Raising a lower bound one operator at a time: 6 electrons in 5 orbitals of dihydroxycarbene with its C–O3–H5 angle at 145°, with one electron removed

Dihydroxycarbene (CH₂O₂, SMILES O[C]O, with its heavy atoms numbered from the left), with its C–O3–H5 angle set to 145°. Bond lengths in Å: O3–H5 0.99. We keep 6 electrons in 5 atom-centred combinations of RHF/def2-SVP orbitals, and freeze the other 18. They are 1 = sp(O3→H5), 2 = s(H5), 3 = sp(O3), 4 = p(O3), 5 = p(C).

Let a_p and b_p remove an up and a down electron from orbital p, and E_pq = a_p†a_q + b_p†b_q. Then H = Σ h_pq E_pq + ½ Σ (pq|rs) (E_pq E_rs − δ_qr E_ps) is defined by these rounded integrals, with h_pq = h_qp and (pq|rs) = (qp|rs) = (rs|pq). Any others are set to zero. That can drop small repulsion integrals, apart from their mean field, which we add to h. With that and the rounding, this H is only a model of the active space. Energies are in millihartree.
h11 = −4463, h22 = −2602, h33 = −3982, h44 = −3900, h55 = −1759, h12 = −403, h13 = −217, h23 = −117, h45 = −117
(11|11) = 1078, (11|22) = 548, (11|33) = 746, (11|44) = 791, (11|55) = 319, (22|22) = 742, (22|33) = 412, (22|44) = 427, (22|55) = 229, (33|33) = 847, (33|44) = 711, (33|55) = 329, (44|44) = 793, (44|55) = 348, (55|55) = 607
(12|12) = 19, (13|13) = 67, (14|14) = 86, (23|23) = 10, (24|24) = 8, (34|34) = 61, (35|35) = 2, (45|45) = 5
(11|12) = −5, (11|13) = 30, (11|23) = −3, (11|45) = −15, (22|12) = 30, (22|13) = 19, (22|23) = −24, (22|45) = −2, (33|12) = −23, (33|13) = 47, (33|23) = 26, (33|45) = −8, (44|12) = −15, (44|13) = 18, (44|23) = 13, (44|45) = −6, (55|12) = −4, (55|13) = −20, (55|23) = 6, (55|45) = −5
(12|23) = −4, (13|45) = −5, (14|15) = −6, (14|24) = 8, (14|34) = 31, (14|35) = −4, (15|34) = −4, (24|34) = 7, (34|35) = −3

Here we take one electron away, and keep the same orbitals and geometry.

E₀ is the lowest energy of this finite-basis H for N↑ = 3 up and N↓ = 2 down electrons. Write u_p = a_p†a_p and d_p = b_p†b_p for the occupations. ⟨H⟩ is linear in the moments, the expectation values of normal-ordered products, which make up the reduced density matrices (RDMs). As H is real, we can take the state to be real, so that a product and its adjoint have the same moment. Minimizing ⟨H⟩ over all values of the moments that meet a chosen set of necessary conditions is a semidefinite program, and gives a lower bound (the variational 2-RDM method, or bootstrap).

The N-representability conditions that we impose are:
- Sum rules: ⟨(N↑ − 3)X⟩ = ⟨(N↓ − 2)X⟩ = 0, where X is 1, a_p†a_q or b_p†b_q.
- Box bounds: a product of occupations has a moment between 0 and 1, and any other moment is within ±0.5.
- ⟨A†A⟩ ≥ 0 for each single operator A that is a product of one or two creators or annihilators.
- The square O†O has ⟨O†O⟩ ≥ 0 for every real combination O of the operators in a chosen basis, so that their moment matrix ⟨A†B⟩ is positive semidefinite. It has a block for each way of changing N↑ and N↓: a†a (with b†b and 1), a†b, b†a, aa, ba, bb, a†a†, a†b†, b†b†, a, b, a† and b†. Complete blocks give the P (pair), Q (hole pair) and G (particle–hole) conditions.

This H is small enough to diagonalize, so we do that first. To make a trial state, we take the main kets of the exact lowest state, and optimize and round their amplitudes. This trial state, which we don't normalize, gives an upper bound. In its kets, pq creates the singlet pair a_p†b_q† + a_q†b_p†, pp creates a_p†b_p†, and a lone p creates a_p†.
ψ = 500|11 33 4⟩ + 304|12 33 4⟩ + 118|22 33 4⟩ + 110|11 33 5⟩ + 55|12 33 5⟩ + 20|11 23 4⟩ + 19|14 33 2⟩ + 19|22 33 5⟩ − 15|13 22 4⟩ − 8|11 44 5⟩ − 7|33 44 5⟩ − 6|11 22 4⟩ + 4|11 34 2⟩ − 4|12 44 5⟩ + 3|11 23 5⟩ − 2|13 22 5⟩
Its energy is U ≈ −13751.274, and its correlation energy, counted from the determinant of its most occupied natural orbitals, is 11.9. The orbitals hold 1.54, 0.46, 2.00, 0.96 and 0.04 electrons. By the gap we mean U minus the lower bound, and by a gain or loss a rise or fall of the lower bound. We also solve with complete blocks beforehand, and use that bound and E₀ to judge our progress and decide when to stop.

We start from 147 operators, and add 6 by a quick search that, after each solve, takes the candidate with the highest estimated gain per operator. That gives this basis:
Complete blocks: a, b, a†, b†
Block a†a: all but a1†a5, a2†a5, a3†a5, a5†a1, a5†a2, a5†a3, a5†a4, b2†b5, b5†b1, b5†b2, b5†b3 and b5†b4
Block a†b: all but a1†b5, a2†b5, a3†b5, a4†b5, a5†b1, a5†b2, a5†b3 and a5†b4
Block b†a: all but b1†a5, b2†a5, b3†a5, b4†a5, b5†a1, b5†a2, b5†a3 and b5†a4
Block aa: all but a5a1, a5a2, a5a3 and a5a4
Block ba: all but b5a1, b5a2, b5a3, b5a4, b2a5, b3a5 and b4a5
Block bb: all but b5b1, b5b2, b5b3 and b5b4
Block a†a†: all but a1†a5†, a2†a5†, a3†a5† and a4†a5†
Block a†b†: all but a1†b5†, a2†b5†, a3†b5†, a4†b5†, a5†b1†, a5†b2† and a5†b3†
Block b†b†: all but b1†b5†, b2†b5†, b3†b5† and b4†b5†
The bound is then −13761.24.

At each step we look for single operators or small groups that would rule out the current minimizer, and shortlist them, mainly by cheap estimates that use ψ. We try each candidate by solving again, and keep the one that raises the bound most per operator. Those that we show or work through are picked afterwards: the winner, and a sample that favours large gains and violations. Choices are made before rounding, and ties or very near ties are broken arbitrarily. Gains, losses and computed bounds follow from the rounded gaps, so a very small gain or loss shows as zero. Moments, matrix entries, weights and other diagnostics are each rounded from unrounded values, so they can disagree in the last digits, or show as zero when small. Numbers are computed in floating point unless they are called proved. Proved bounds are rounded outwards, and the windows between them come from the printed numbers, as do percentages. By the minimizer we mean the optimal moments, taken near their analytic centre if they aren't unique.

The dual solution is a certificate: it writes ⟨H⟩ as the bound plus nonnegative terms, such as weighted squares. A term's slack is its value in ψ, so the slacks add up to the gap and show where the bound, or ψ, falls short. In a tight certificate, an operator's square can therefore have a large weight only if the operator nearly annihilates ψ. A certificate's split into squares isn't unique, so squares that we quote in different places can come from different splits. In tables, O combines the new operators, and perhaps some already in the basis, so that its square has a negative average at the minimizer.

Step 1. The gap is 9.97. We try 30 candidates, and show 6.
Slack in each block or other part of the certificate, leaving out any that rounds to zero: box bounds 7.0, single operators 0.1, a†a 1.1, a†b 0.2, b†a 0.1, ba 0.1, bb 0.1, a†b† 1.3.
Terms with most slack, taking at most one from each block: 8.0(0.5 − ⟨a1†b4†b3a5⟩) has 4.0; 6.0(0.5 − ⟨a3†b4†b3a5⟩) has 3.0.
add | O | ⟨O†O⟩ | in ψ | gain
a1†a5 | a1†a5 − 0.8 b3†b4 | −0.64 | 0.008 | 4.55
a5†a1 | a4†a1 + 0.4 a5†a1 − 0.2 b4†b3 | −0.025 | 0.069 | 3.42
a5†b2 | a4†b1 + 0.6 a5†b2 + 0.4 a2†b4 | −0.024 | 0.013 | 0.62
a5†b4 | a3†b3 + 0.8 a5†b4 | −0.64 | 0.002 | 7.10
b4†a5 | b4†a5 + 0.8 b3†a1 | −0.64 | 0.042 | 7.12
a5†b3† | a3†b4† − 0.8 a5†b3† | −0.64 | 0.002 | 6.57
We keep b4†a5, which moves an electron from p(C) to p(O3) and flips its spin. To see why b4†a5 and b4†a4 go together, note that b4†a5|11 33 5⟩ = b4†a4|11 33 4⟩. These kets have amplitudes 110 and 500 in ψ, so they cancel in b4†a5 − 0.22 b4†a4. Its square averages to 0.00056 in ψ, against 0.040 for b4†a5 alone. The new certificate has b4†a5 in the square of b4†a5 − 0.21 b4†a4 + 0.09 b1†a2 + 0.07 b3†a1 + …, with weight 61, and its cross terms with b4†a5 supply all of the coefficient −8 of ⟨a1†b4†b3a5⟩ in ⟨H⟩.

If a square averages to −v at the minimizer, forcing it up to zero should raise the bound by about kv²/2, where k is its stiffness. A new operator often gains more than that, since it allows other squares too. One extra solve gives the stiffness of every square: 1/k = gᵀ(∇²Φ)⁻¹g, where g is the gradient of that average with respect to the independent moments, and Φ = −μ Σ log det is the interior-point solver's barrier, summed over the blocks and scalar inequalities, at the central path's point with μ = gap/200. These estimates can be a poor guide, so we leave them out at steps where box bounds account for much of the gap.

Step 2. The gap is 2.852. We try 30 candidates, and show 10.
Terms with most slack: the square of a1†b1† + 0.52 a3†b1† + 0.5 a1†b3† + 0.49 a3†b3† + … with weight 265 has 0.6; the square of b4†a2 − 0.52 b4†a1 + 0.08 b1†a4 − 0.04 b4†a3 + … with weight 46 has 0.25; the square of b4†b5 + 0.32 a1†a2 − 0.32 d4 + 0.3 d2 + … with weight 301 has 0.25.
(a) The minimizer has ⟨d1b4†b5⟩ = 0.040 (0.00 in ψ; coefficient −18 in ⟨H⟩, counting every term with this moment), ⟨d5b1†b2⟩ = 0.0076 (0.000 in ψ; coefficient −8 in ⟨H⟩), ⟨d1d4⟩ = 0.14, ⟨d1d5⟩ = 0.011, ⟨d2d5⟩ = 0.002 and ⟨b1†b4†b5b2⟩ = 0.007. For O = b5b1 − 0.8 b5b2 − 0.2 b4b1,
⟨O†O⟩ = ⟨d1d5⟩ + 0.64⟨d2d5⟩ + 0.04⟨d1d4⟩ − 1.6⟨d5b1†b2⟩ − 0.4⟨d1b4†b5⟩ + 0.32⟨b1†b4†b5b2⟩ = 0.0110 + 0.0013 + 0.0056 − 0.0122 − 0.0160 + 0.0022 = −0.0081, against 0.00001 in ψ.
Adding b5b1 and b5b2 would give the enlarged matrix the lowest eigenvalue −0.0057, whose eigenvector's square has stiffness 5600, which suggests a gain of 0.091. They gain 0.306, and separately they gain 0.061 and 0.002.
(b) The minimizer has ⟨a4†a5⟩ = 0.208 (0.196 in ψ; coefficient −234 in ⟨H⟩) and ⟨u5b4†b5⟩ = 0.005 (0.000 in ψ; coefficient −10 in ⟨H⟩). For A = u5, B = b4†b5 and C = a5†a4,
⟨A†A⟩ = ⟨u5⟩ = 0.0456
⟨A†B⟩ = ⟨u5b4†b5⟩ = 0.0051, ⟨B†B⟩ = ⟨d5⟩ − ⟨d4d5⟩ = 0.013
⟨A†C⟩ = ⟨a4†a5⟩ = 0.2077, ⟨B†C⟩ = ⟨a4†b4†b5a5⟩ = −0.001, ⟨C†C⟩ = ⟨u4⟩ − ⟨u4u5⟩ = 0.954
So O = A − 0.4B − 0.2C has ⟨O†O⟩ = −0.0015, against 0.00067 in ψ.
Adding a5†a4 would give eigenvalue −0.010 and stiffness 9400, so we expect 0.47. It gains 0.680.
(c) The minimizer has ⟨a2†b2†b4a5⟩ = 0.14 (0.00 in ψ; coefficient 0 in ⟨H⟩), ⟨u2d2⟩ = 0.03 and ⟨u5d4⟩ = 0.01. For O = b4a5 − 0.9 b2a2,
⟨O†O⟩ = ⟨u5d4⟩ + 0.81⟨u2d2⟩ − 1.8⟨a2†b2†b4a5⟩ = 0.01 + 0.02 − 0.25 = −0.22, against 0.023 in ψ.
Adding b4a5 would give eigenvalue −0.18 and stiffness 26, so we expect 0.42. It gains 1.162.
Gains from other candidates: a1†a5 → 0.492; a2†a5 → 0.329; b1†a5 → 0.415; b2†a5 → 0.294; b2a5 → 0.291; b5b1, b5b2 and b5b3 → 0.450; a5†b2† → 0.248.
We keep b4a5, which takes a pair from p(O3) and p(C). Since b4a5 takes an electron from the nearly empty p(C), it nearly annihilates ψ, and its square averages to only 0.0003 there. The new certificate has b4a5 in the square of b4a5 − 0.23 b4a4 − 0.2 b5a5 + 0.04 b2a3 + …, with weight 289.

Step 3. The gap is 1.690. We try 28 candidates, and show 8.
The minimizer has ⟨b1†b4†b5b3⟩ = 0.0095 (0.000 in ψ; coefficient −2 in ⟨H⟩), ⟨d1d4⟩ = 0.093 and ⟨d3d5⟩ = 0.00068. For O = b5b3 − 0.1 b4b1,
⟨O†O⟩ = ⟨d3d5⟩ + 0.01⟨d1d4⟩ − 0.2⟨b1†b4†b5b3⟩ = 0.00068 + 0.00093 − 0.00190 = −0.00029, against 0.000002 in ψ.
Adding b5b3 would give eigenvalue −0.00039 and stiffness 88000, so we expect 0.007. It gains 0.014.
Other candidates:
add | lowest eigenvector of the enlarged matrix | eigenvalue −v | eigenvector's square in ψ | k | kv²/2 | gain
b2†b5 | 0.7 b2†b5 + 0.6 b1†b5 − 0.2 a4†a2 − 0.1 b2†b4 + … | −0.0054 | 0.00014 | 1.0 | <0.001 | 0.315
b5†b4 | 0.5 d5 − 0.5 b1†b2 − 0.3 a3†a2 − 0.3 b5†b4 + … | −0.0059 | 0.00063 | 6200 | 0.11 | 0.313
a5†b4 | 0.5 a5†b5 − 0.4 a4†b4 + 0.4 a3†b2 − 0.3 a5†b4 + … | −0.0045 | 0.00010 | 2900 | 0.029 | 0.076
b1†a5 | 0.9 b1†a5 + 0.3 b4†a2 − 0.3 b1†a4 − 0.1 b4†a1 + … | −0.00092 | 0.00051 | 16000 | 0.007 | 0.059
b5a2 | 0.8 b5a2 − 0.4 b2a4 + 0.3 b1a4 − 0.3 b1a5 + … | −0.0070 | 0.0016 | 0.16 | <0.001 | 0.124
b3a5 | 0.7 b3a5 + 0.7 b1a5 + 0.2 b4a2 − 0.2 b1a4 + … | −0.0020 | 0.00046 | 8700 | 0.017 | 0.025
a5†b3† | 0.6 a4†b3† − 0.6 a4†b1† + 0.5 a3†b4† + 0.2 a5†b3† + … | −0.0015 | 0.00041 | 14000 | 0.016 | 0.033
We keep b2†b5, which moves an electron from p(C) to s(H5). Since b2†b5 takes an electron from the nearly empty p(C), it nearly annihilates ψ, and its square averages to about 0 there. The new certificate has b2†b5 in the square of b2†b5 + 0.75 b1†b5 + 0.21 b1†b4 + 0.15 b3†b5 + …, with weight 104.

Step 4. The gap is 1.375. We try 29 candidates, and show 9.
Slack by part: a†a 0.53, a†b 0.17, b†a 0.15, ba 0.16, bb 0.03, a†a† 0.03, a†b† 0.31.
Terms with most slack: the square of u2 + 0.89 b1†b2 + 0.84 d2 − 0.46 + … with weight 232 has 0.20; the square of b4a5 − 0.24 b4a4 + 0.12 b2a2 + 0.05 b2a3 + … with weight 265 has 0.14; the square of b4†a5 − 0.21 b4†a4 − 0.03 b1†a2 − 0.03 b2†a2 + … with weight 239 has 0.11.
The minimizer has ⟨b4†b5⟩ = 0.016 (0.000 in ψ; coefficient −234 in ⟨H⟩) and ⟨a3†b4†b2a5⟩ = −0.006 (0.000 in ψ; coefficient 0 in ⟨H⟩). For A = a3†b2, B = a5†b5, C = a3†b1 and D = a5†b4,
⟨A†A⟩ = ⟨d2⟩ − ⟨u3d2⟩ = 0.0007
⟨A†B⟩ = −⟨a3†b5†b2a5⟩ = 0.0003, ⟨B†B⟩ = ⟨d5⟩ − ⟨u5d5⟩ = 0.0041
⟨A†C⟩ = ⟨b1†b2⟩ − ⟨u3b1†b2⟩ = 0.0007, ⟨B†C⟩ = −⟨a3†b5†b1a5⟩ = 0.0003, ⟨C†C⟩ = ⟨d1⟩ − ⟨u3d1⟩ = 0.0011
⟨A†D⟩ = −⟨a3†b4†b2a5⟩ = 0.0062, ⟨B†D⟩ = ⟨b4†b5⟩ − ⟨u5b4†b5⟩ = 0.0161, ⟨C†D⟩ = −⟨a3†b4†b1a5⟩ = −0.0032, ⟨D†D⟩ = ⟨d4⟩ − ⟨u5d4⟩ = 0.064
So O = A + B − 0.7C − 0.4D has ⟨O†O⟩ = −0.0049, against 0.00031 in ψ.
Adding a5†b4 would give eigenvalue −0.0038 and stiffness 2500, so we expect 0.018. It gains 0.103.
Other candidates:
add | eigenvector | −v | in ψ | k | kv²/2 | gain
a2†a5 | 0.7 a2†a5 + 0.7 b3†b5 − 0.1 b1†b5 − 0.1 b3†b4 + … | −0.0058 | 0.00016 | 32 | 0.001 | 0.026
a5†a4 | 0.5 u5 + 0.5 a3†a2 − 0.4 u4 − 0.2 a5†a4 + … | −0.0024 | 0.00087 | 3700 | 0.011 | 0.044
b5†b4 | 0.6 a3†a2 − 0.5 d5 − 0.3 a3†a1 + 0.3 b5†b4 + … | −0.0031 | 0.00023 | 3400 | 0.016 | 0.060
a3†b5 | 0.9 a3†b5 + 0.3 a4†b2 − 0.2 a2†b4 − 0.2 a3†b4 + … | −0.0013 | 0.00007 | 4600 | 0.004 | 0.013
a5a1, a5a2, a5a3 | 0.8 a5a2 + 0.4 a5a3 − 0.3 a4a2 + 0.3 a5a1 + … | −0.00095 | 0.00026 | 8300 | 0.004 | 0.013
b5a2 | 0.8 b5a2 − 0.5 b1a5 − 0.2 b4a2 + 0.2 b1a4 + … | −0.0025 | 0.00030 | 3800 | 0.012 | 0.040
b3a5 | 0.7 b3a5 + 0.6 b1a5 + 0.2 b4a2 − 0.2 b3a4 + … | −0.0018 | 0.00043 | 11000 | 0.018 | 0.031
a5†b1† | 0.6 a4†b1† − 0.5 a3†b4† − 0.4 a4†b2† + 0.3 a5†b1† + … | −0.0020 | 0.00036 | 8500 | 0.017 | 0.061
We keep a5†b4, which moves an electron from p(O3) to p(C) and flips its spin.

Step 5. The gap is 1.272. We try 31 candidates, and show 7.
The minimizer has ⟨b4†b5⟩ = 0.015 (0.000 in ψ; coefficient −234 in ⟨H⟩) and ⟨a2†b5†b4a3⟩ = −0.007 (0.000 in ψ; coefficient 0 in ⟨H⟩). For A = a3†a2, B = d5, C = b5†b4 and D = u1,
⟨A†A⟩ = ⟨u2⟩ − ⟨u2u3⟩ = 0.0015
⟨A†B⟩ = ⟨d5a2†a3⟩ = 0, ⟨B†B⟩ = ⟨d5⟩ = 0.0038
⟨A†C⟩ = ⟨a2†b5†b4a3⟩ = −0.0068, ⟨B†C⟩ = ⟨b4†b5⟩ = 0.0150, ⟨C†C⟩ = ⟨d4⟩ − ⟨d4d5⟩ = 0.062
⟨A†D⟩ = ⟨u1a2†a3⟩ = 0.030, ⟨B†D⟩ = ⟨u1d5⟩ = 0.004, ⟨C†D⟩ = ⟨u1b4†b5⟩ = 0.014, ⟨D†D⟩ = ⟨u1⟩ = 0.78
So O = A − 0.8B + 0.3C − 0.04D has ⟨O†O⟩ = −0.0030, against 0.00030 in ψ.
Adding b5†b4 would give eigenvalue −0.0033 and stiffness 4200, so we expect 0.023. It gains 0.077.
Other candidates:
add | eigenvector | −v | in ψ | k | kv²/2 | gain
a5†a2 | 0.6 a4†a1 − 0.5 b2†b5 + 0.4 a4†a2 + 0.3 a5†a2 + … | −0.0023 | 0.00028 | 1900 | 0.005 | 0.082
a1†b5, a2†b5, a3†b5 | 0.6 a2†b5 + 0.5 a3†b5 + 0.5 a1†b5 + 0.4 a4†b2 + … | −0.0037 | 0.00007 | 3300 | 0.023 | 0.122
b5a1, b5a2, b5a3 | 0.7 b5a2 − 0.5 b5a1 − 0.4 b5a3 − 0.2 b1a5 + … | −0.0039 | 0.00032 | 1400 | 0.011 | 0.085
b5a2 | 0.8 b5a2 − 0.4 b1a5 + 0.3 b2a4 − 0.2 b4a2 + … | −0.0017 | 0.00033 | 1700 | 0.002 | 0.021
b3a5 | 0.7 b3a5 + 0.7 b1a5 − 0.2 b3a4 − 0.1 b1a4 + … | −0.0017 | 0.00041 | 14000 | 0.020 | 0.031
a5†b1† | 0.6 a4†b2† + 0.4 a4†b3† − 0.4 a4†b1† − 0.3 a5†b1† + … | −0.0014 | 0.00031 | 13000 | 0.013 | 0.094
We keep a5†b1†, which puts a pair into sp(O3→H5) and p(C). Note that a4†b2†|11 33 5⟩ = a5†b1†|12 33 4⟩. These kets have amplitudes 110 and 304 in ψ, so they cancel in a4†b2† − 0.36 a5†b1†. Its square averages to 0.0013 in ψ, against 0.034 for a4†b2† alone. The new certificate has a5†b1† in the square of a4†b1† + 0.8 a3†b4† + 0.74 a1†b4† − 0.49 a4†b2† + 0.35 a5†b1† + …, with weight 80, and its cross terms with a5†b1† supply −57 of the coefficient −234 of ⟨a4†a5⟩ in ⟨H⟩.

Step 6. The gap is 1.178. We try 29 candidates, and show 9.
The minimizer has ⟨b4†b5⟩ = 0.012 (0.000 in ψ; coefficient −234 in ⟨H⟩) and ⟨a2†b5†b4a3⟩ = −0.007 (0.000 in ψ; coefficient 0 in ⟨H⟩). For A = a3†b5, B = a2†b5 and C = a2†b4,
⟨A†A⟩ = ⟨d5⟩ − ⟨u3d5⟩ = 0
⟨A†B⟩ = −⟨d5a2†a3⟩ = 0.0000, ⟨B†B⟩ = ⟨d5⟩ − ⟨u2d5⟩ = 0.0031
⟨A†C⟩ = −⟨a2†b5†b4a3⟩ = 0.0066, ⟨B†C⟩ = ⟨b4†b5⟩ − ⟨u2b4†b5⟩ = 0.0119, ⟨C†C⟩ = ⟨d4⟩ − ⟨u2d4⟩ = 0.037
So O = A + 0.9B − 0.4C has ⟨O†O⟩ = −0.0054, against 0.00005 in ψ.
Adding a2†b5 and a3†b5 would give eigenvalue −0.0030 and stiffness 3500, so we expect 0.016. They gain 0.035, and separately they gain 0.012 and 0.019.
Other candidates:
add | eigenvector | −v | in ψ | k | kv²/2 | gain
b5†b4 | 0.6 a3†a2 − 0.4 d5 + 0.4 a1†a2 + 0.3 b5†b4 + … | −0.0034 | 0.00021 | 3800 | 0.022 | 0.060
a4†b5 | 0.7 a4†b5 − 0.4 a2†b2 + 0.4 a1†b2 − 0.2 a1†b1 + … | −0.0024 | 0.00014 | 280 | 0.001 | 0.025
a5†b1 | 0.8 a4†b1 − 0.5 a4†b2 + 0.1 a5†b1 + 0.1 a1†b4 + … | −0.00087 | 0.00019 | 200000 | 0.076 | 0.108
b2a5 | 0.7 b1a5 − 0.6 b2a5 + 0.2 b4a2 − 0.2 b1a4 + … | −0.00090 | 0.00025 | 96000 | 0.039 | 0.072
a1†a5† | 0.7 a1†a4† − 0.6 a2†a4† + 0.4 a1†a5† − 0.07 a3†a4† | −0.00072 | 0.000044 | 16000 | 0.004 | 0.020
a1†b5† | 0.7 a3†b4† + 0.5 a4†b1† + 0.3 a4†b3† − 0.022 a1†b5† + … | −0.000084 | 0.00029 | 1300000 | 0.005 | 0.009
a4†b5† | 0.6 a1†b2† − 0.6 a4†b5† + 0.3 a2†b2† − 0.2 a2†b1† + … | −0.0011 | 0.00049 | 4700 | 0.003 | 0.007
a5†b2† | 0.8 a4†b2† + 0.5 a4†b1† + 0.2 a5†b2† − 0.2 a1†b4† + … | −0.0015 | 0.00022 | 34000 | 0.038 | 0.111
We keep a5†b2†, which puts a pair into s(H5) and p(C). Note that a4†b2†|11 33 5⟩ = −a5†b2†|11 33 4⟩. These kets have amplitudes 110 and 500 in ψ, so they cancel in a4†b2† + 0.22 a5†b2†. Its square averages to 0.0010 in ψ, against 0.034 for a4†b2† alone. The new certificate has a5†b2† in the square of a3†b4† − 0.92 a4†b2† + 0.5 a1†b4† − 0.18 a5†b2† + …, with weight 148, and its cross terms with a5†b2† supply −48 of the coefficient −234 of ⟨a4†a5⟩ in ⟨H⟩.

Step 7. The gap is 1.067. We try 29 candidates, and show 6.
add | eigenvector | −v | in ψ | k | kv²/2 | gain
a5†a4 | 0.4 u4 − 0.4 d1 − 0.3 u1 + 0.1 a5†a4 + … | −0.00060 | 0.00037 | 25000 | 0.005 | 0.080
b5†b4 | 0.6 a3†a2 − 0.4 d5 + 0.4 a1†a2 + 0.3 b5†b4 + … | −0.0033 | 0.00021 | 3700 | 0.020 | 0.047
a4†b5 | 0.7 a4†b5 + 0.4 a1†b2 − 0.4 a2†b2 − 0.3 a1†b1 + … | −0.0020 | 0.00014 | 300 | 0.001 | 0.022
a5†b2 | 0.8 a4†b2 + 0.4 a4†b1 + 0.3 a5†b2 − 0.2 a3†b4 + … | −0.00043 | 0.000034 | 530000 | 0.049 | 0.071
b5a2 | 0.8 b5a2 − 0.4 b1a5 + 0.2 b2a4 − 0.2 b4a2 + … | −0.0018 | 0.00025 | 1900 | 0.003 | 0.019
a5†b3† | 0.7 a4†b3† + 0.5 a4†b1† + 0.2 a5†b3† + 0.2 a5†b1† + … | −0.00091 | 0.00016 | 51000 | 0.021 | 0.052
We keep a5†a4, which moves an electron from p(O3) to p(C). The new certificate has a5†a4 in the square of d1 + 0.85 d2 − 0.76 u4 − 0.11 a5†a4 + …, with weight 208.

Step 8. The gap is 0.987. We try 29 candidates, and show 8.
(a) The minimizer has ⟨b4†b5⟩ = 0.011 (0.000 in ψ; coefficient −234 in ⟨H⟩) and ⟨a2†b5†b3a5⟩ = −0.0023 (0.0000 in ψ; coefficient 0 in ⟨H⟩). For A = b3†b5, B = a2†a5, C = a1†a4 and D = b3†b4,
⟨A†A⟩ = ⟨d5⟩ − ⟨d3d5⟩ = 0.0024
⟨A†B⟩ = ⟨a2†b5†b3a5⟩ = −0.00230, ⟨B†B⟩ = ⟨u5⟩ − ⟨u2u5⟩ = 0.0356
⟨A†C⟩ = ⟨a1†b5†b3a4⟩ = 0.0021, ⟨B†C⟩ = −⟨a1†a5†a4a2⟩ = −0.0862, ⟨C†C⟩ = ⟨u4⟩ − ⟨u1u4⟩ = 0.209
⟨A†D⟩ = ⟨b4†b5⟩ − ⟨d3b4†b5⟩ = 0.0097, ⟨B†D⟩ = ⟨a2†b4†b3a5⟩ = 0.0029, ⟨C†D⟩ = ⟨a1†b4†b3a4⟩ = −0.008, ⟨D†D⟩ = ⟨d4⟩ − ⟨d3d4⟩ = 0.040
So O = A + 0.9B + 0.36C − 0.2D has ⟨O†O⟩ = −0.0023, against 0.00042 in ψ.
Adding a2†a5 would give eigenvalue −0.0019 and stiffness 7.2, so we expect less than 0.001. It gains 0.050.
(b) The minimizer has ⟨b4†b5⟩ = 0.011 (0.000 in ψ; coefficient −234 in ⟨H⟩) and ⟨a2†b5†b4a3⟩ = −0.006 (0.000 in ψ; coefficient 0 in ⟨H⟩). For A = d5, B = a3†a2 and C = b5†b4,
⟨A†A⟩ = ⟨d5⟩ = 0.0028
⟨A†B⟩ = ⟨d5a2†a3⟩ = 0, ⟨B†B⟩ = ⟨u2⟩ − ⟨u2u3⟩ = 0.0014
⟨A†C⟩ = ⟨b4†b5⟩ = 0.0109, ⟨B†C⟩ = ⟨a2†b5†b4a3⟩ = −0.0063, ⟨C†C⟩ = ⟨d4⟩ − ⟨d4d5⟩ = 0.046
So O = A − 0.9B − 0.4C has ⟨O†O⟩ = −0.0020, against 0.0011 in ψ.
Adding b5†b4 would give eigenvalue −0.0031 and stiffness 3600, so we expect 0.017. It gains 0.046.
Gains from other candidates: a2†b5 → 0.009; a3†b5 → 0.015; a5†b2 → 0.027; b5†a4 → 0.003; a1†a5† → 0.012; a4†b5† → 0.009.
We keep a2†a5, which moves an electron from p(C) to s(H5). Note that a2†a5|11 33 5⟩ = a2†a4|11 33 4⟩. These kets have amplitudes 110 and 500 in ψ, so they cancel in a2†a5 − 0.22 a2†a4. Its square averages to 0.00061 in ψ, against 0.033 for a2†a5 alone. The new certificate has a2†a5 in the square of a2†a5 + 0.4 b1†b4 + 0.23 b2†b4 − 0.15 a2†a4 + …, with weight 127, and its cross terms with a2†a5 supply −37 of the coefficient −234 of ⟨a4†a5⟩ in ⟨H⟩.

Step 9. The gap is 0.937. We try 29 candidates, and show 13.
Terms with most slack: the square of d1 + 0.96 d2 − 0.75 u4 + 0.6 u2 + … with weight 185 has 0.14; the square of b4a5 − 0.22 b4a4 + 0.14 b2a2 + 0.13 b2a3 + … with weight 127 has 0.10; the square of a4†b4† − 0.79 a1†b2† − 0.75 a3†b3† − 0.66 a1†b1† + … with weight 105 has 0.07.
(a) The minimizer has ⟨b4†b5⟩ = 0.009 (0.000 in ψ; coefficient −234 in ⟨H⟩) and ⟨a1†b2†b5a4⟩ = 0.0011 (0.0000 in ψ; coefficient 0 in ⟨H⟩). For A = b2†b5, B = a4†a1, C = a5†a2 and D = b2†b4,
⟨A†A⟩ = ⟨d5⟩ − ⟨d2d5⟩ = 0.00184
⟨A†B⟩ = ⟨a1†b2†b5a4⟩ = 0.00111, ⟨B†B⟩ = ⟨u1⟩ − ⟨u1u4⟩ = 0.0356
⟨A†C⟩ = ⟨a2†b2†b5a5⟩ = 0.0002, ⟨B†C⟩ = −⟨a1†a5†a4a2⟩ = −0.0851, ⟨C†C⟩ = ⟨u2⟩ − ⟨u2u5⟩ = 0.2103
⟨A†D⟩ = ⟨b4†b5⟩ − ⟨d2b4†b5⟩ = 0.0069, ⟨B†D⟩ = ⟨a1†b2†b4a4⟩ = −0.0011, ⟨C†D⟩ = ⟨a2†b2†b4a5⟩ = 0.0030, ⟨D†D⟩ = ⟨d4⟩ − ⟨d2d4⟩ = 0.029
So O = A − 0.7B − 0.3C − 0.2D has ⟨O†O⟩ = −0.00075, against 0.00080 in ψ.
Adding a5†a2 would give eigenvalue −0.0013 and stiffness 7100, so we expect 0.006. It gains 0.076.
(b) The minimizer has ⟨b4†b5⟩ = 0.009 (0.000 in ψ; coefficient −234 in ⟨H⟩) and ⟨a2†b5†b4a3⟩ = −0.006 (0.000 in ψ; coefficient 0 in ⟨H⟩). For A = d5, B = a3†a2 and C = b5†b4,
⟨A†A⟩ = ⟨d5⟩ = 0.0022
⟨A†B⟩ = ⟨d5a2†a3⟩ = 0.0001, ⟨B†B⟩ = ⟨u2⟩ − ⟨u2u3⟩ = 0.0014
⟨A†C⟩ = ⟨b4†b5⟩ = 0.0086, ⟨B†C⟩ = ⟨a2†b5†b4a3⟩ = −0.0058, ⟨C†C⟩ = ⟨d4⟩ − ⟨d4d5⟩ = 0.036
So O = A − 0.9B − 0.4C has ⟨O†O⟩ = −0.0021, against 0.0011 in ψ.
Adding b5†b4 would give eigenvalue −0.0035 and stiffness 3400, so we expect 0.021. It gains 0.054.
Gains from other candidates: a1†a5 → 0.040; a5†a1 → 0.025; a2†b5 → 0.010; a4†b5 → 0.019; a5†b2 → 0.033; b5a1 and b5a2 → 0.066; b5a1, b5a2 and b5a3 → 0.067; b5a2 → 0.025; a4†a5† → 0.062; a1†b5† → 0.016; a5†b3† → 0.019.
We keep a5†a2, which moves an electron from s(H5) to p(C). Note that a4†a2|12 33 5⟩ = −a5†a2|12 33 4⟩. These kets have amplitudes 55 and 304 in ψ, so they cancel in a4†a2 + 0.18 a5†a2. Its square averages to 0.00090 in ψ, against 0.0083 for a4†a2 alone. The new certificate has a5†a2 in the square of a2†a5 + a4†a2 + 0.18 a5†a2 + 0.17 b1†b4 + …, with weight 177.

Step 10. The gap is 0.861. We try 29 candidates, and show 10.
Slack by part: a†a 0.41, a†b 0.10, b†a 0.04, ba 0.08, bb 0.02, a†a† 0.03, a†b† 0.18.
(a) The minimizer has ⟨u4b4†b5⟩ = 0.00767 (0.000 in ψ; coefficient −12 in ⟨H⟩), ⟨u4d4⟩ = 0.0303, ⟨u4d5⟩ = 0.00200, ⟨u5d5⟩ = 0.00001, ⟨d5a4†a5⟩ = 0.00018 and ⟨a4†b4†b5a5⟩ = 0.00002. For O = b5a5 − 0.9 b5a4 + 0.2 b4a4,
⟨O†O⟩ = ⟨u5d5⟩ + 0.81⟨u4d5⟩ + 0.04⟨u4d4⟩ − 1.8⟨d5a4†a5⟩ + 0.4⟨a4†b4†b5a5⟩ − 0.36⟨u4b4†b5⟩ = 0.00001 + 0.00162 + 0.00121 − 0.00032 + 0.00001 − 0.00276 = −0.00023, against 0.000013 in ψ.
Adding b5a4 would give eigenvalue −0.00022 and stiffness 19000, so we expect less than 0.001. It gains 0.002.
(b) The minimizer has ⟨u5⟩ = 0.0430 (0.0408 in ψ). For A = a3†a5† and B = a2†a4†,
⟨A†A⟩ = 1 − ⟨u3⟩ − ⟨u5⟩ + ⟨u3u5⟩ = 0.00104
⟨A†B⟩ = ⟨a2†a4†a5a3⟩ = 0.00623, ⟨B†B⟩ = 1 − ⟨u2⟩ − ⟨u4⟩ + ⟨u2u4⟩ = 0.0348
So O = A − 0.18B has ⟨O†O⟩ = −0.000075, against 0.00018 in ψ.
Adding a3†a5† would give eigenvalue −0.00011 and stiffness 330000, so we expect 0.002. It gains 0.001.
(c) The minimizer has ⟨u1b4†b5⟩ = 0.0072 (0.000 in ψ; coefficient −30 in ⟨H⟩), ⟨u1d4⟩ = 0.0239, ⟨u1d5⟩ = 0.00201, ⟨u3d4⟩ = 0.033, ⟨d4a1†a3⟩ = −0.001 and ⟨a1†b5†b4a3⟩ = 0.0033. For O = b5a1 − 0.3 b4a1 − 0.1 b4a3,
⟨O†O⟩ = ⟨u1d5⟩ + 0.09⟨u1d4⟩ + 0.01⟨u3d4⟩ − 0.6⟨u1b4†b5⟩ − 0.2⟨a1†b5†b4a3⟩ + 0.06⟨d4a1†a3⟩ = 0.00201 + 0.00215 + 0.00033 − 0.00432 − 0.00066 − 0.00006 = −0.00055, against 0.00010 in ψ.
Adding b5a1 would give eigenvalue −0.00058 and stiffness 19000, so we expect 0.003. It gains 0.005.
Gains from other candidates: b5†b4 → 0.044; a3†b5 → 0.017; a5†b1 → 0.031; b5a2 → 0.028; b3a5 → 0.002; a1†a5†, a2†a5† and a3†a5† → 0.006; a2†b5† → 0.015.
We keep b5†b4, which moves an electron from p(O3) to p(C).

With 10 operators added, the bound is −13752.091 and the gap is 0.817. We stop here, because little is left to gain in this way.

To judge what completing one block would gain, we can add up kv²/2 over the negative eigenvectors that it would have at the last minimizer:
block | lowest eigenvalue | Σ kv²/2 | gain
a†a | −0.0011 | <0.001 | 0.153
a†b | −0.00071 | 0.015 | 0.109
b†a | −0.000012 | <0.001 | 0.000
aa | 0.0002 | 0 | 0.000
ba | −0.00048 | 0.019 | 0.044
bb | −0.00028 | 0.003 | 0.022
a†a† | −0.00027 | 0.009 | 0.019
a†b† | −0.00022 | 0.005 | 0.017
b†b† | 0.0001 | 0 | 0.000
Completing every block, which gives all of P, Q and G, would leave a gap of 0.505. Adding the T1 and T2 conditions as well, ⟨O†O + OO†⟩ ≥ 0 for every cubic O, would leave 0.064.

A cheaper search takes the candidate with the highest score per operator at each step, without trying the others. Let −v be the lowest eigenvalue that the candidate's block would have at the minimizer, and s the average in ψ of that eigenvector's square. From the same start, each score picks up to 10 operators, and stops sooner if it finds no candidate that fits. These are its picks, and the gap after each:
By the violation v: b4†a5 → 2.852; b4a5 → 1.690; a4†b5 → 1.623; b5†b4 → 1.364; a2†a5 → 1.330; a3†a5 → 1.292; a1†a5 → 1.080; a5†a4 → 1.006; a5†a2 → 0.827; a5†b1† → 0.777.
By the relative violation v/(v + s): a3†a5 → 6.74; b5b3 → 6.70; b5b2 → 6.64; b5b1 → 6.23; a1†a5 → 1.773; b5a4 → 1.682; a5†b1† → 1.504; a2†b5 → 1.501; a4†a5† → 1.313; a3†b5 → 1.300.
By their product v²/(v + s): b4†a5 → 2.852; b4a5 → 1.690; a4†b5 → 1.623; b5†b4 → 1.364; a2†a5 → 1.330; a3†a5 → 1.292; a1†a5 → 1.080; a5†b1† → 1.005; a5†a2 → 0.859; a5†a4 → 0.777.
The search above left 0.817 after 10 operators.

The sum-of-squares certificate for the conditions that we chose, rounded to rational numbers and verified in exact arithmetic, proves E₀ ≥ −13752.092. These are some of its main squares:
weight | operator | slack
465 | a1†b1† + 0.36 a1†b2† + 0.31 a2†b1† + 0.24 a3†b3† + … | 0.03
398 | d1 − 0.57 b1†b2 − 0.4 a1†a2 − 0.44 + … | 0.08
364 | a1†b1 + 0.87 a2†b2 + 0.24 a3†b1 − 0.09 a1†b2 + … | 0.02
321 | b2a2 − 0.38 b2a1 − 0.28 b1a2 + 0.15 b1a1 + … | 0.01
229 | b1†b2 + 0.92 d2 + 0.79 a1†a2 + 0.79 u2 + … | 0.08
151 | a4†b4† − 0.47 a3†b2† − 0.46 a2†b2† − 0.37 a1†b2† + … | 0.06

With the trial state, we have proved −13752.092 ≤ E₀ ≤ −13751.273, a window of 0.819, or 6.9% of ψ's correlation energy. Our earlier diagonalization gave E₀ ≈ −13751.338, so the lower bound is off by 0.754 and the upper by 0.065.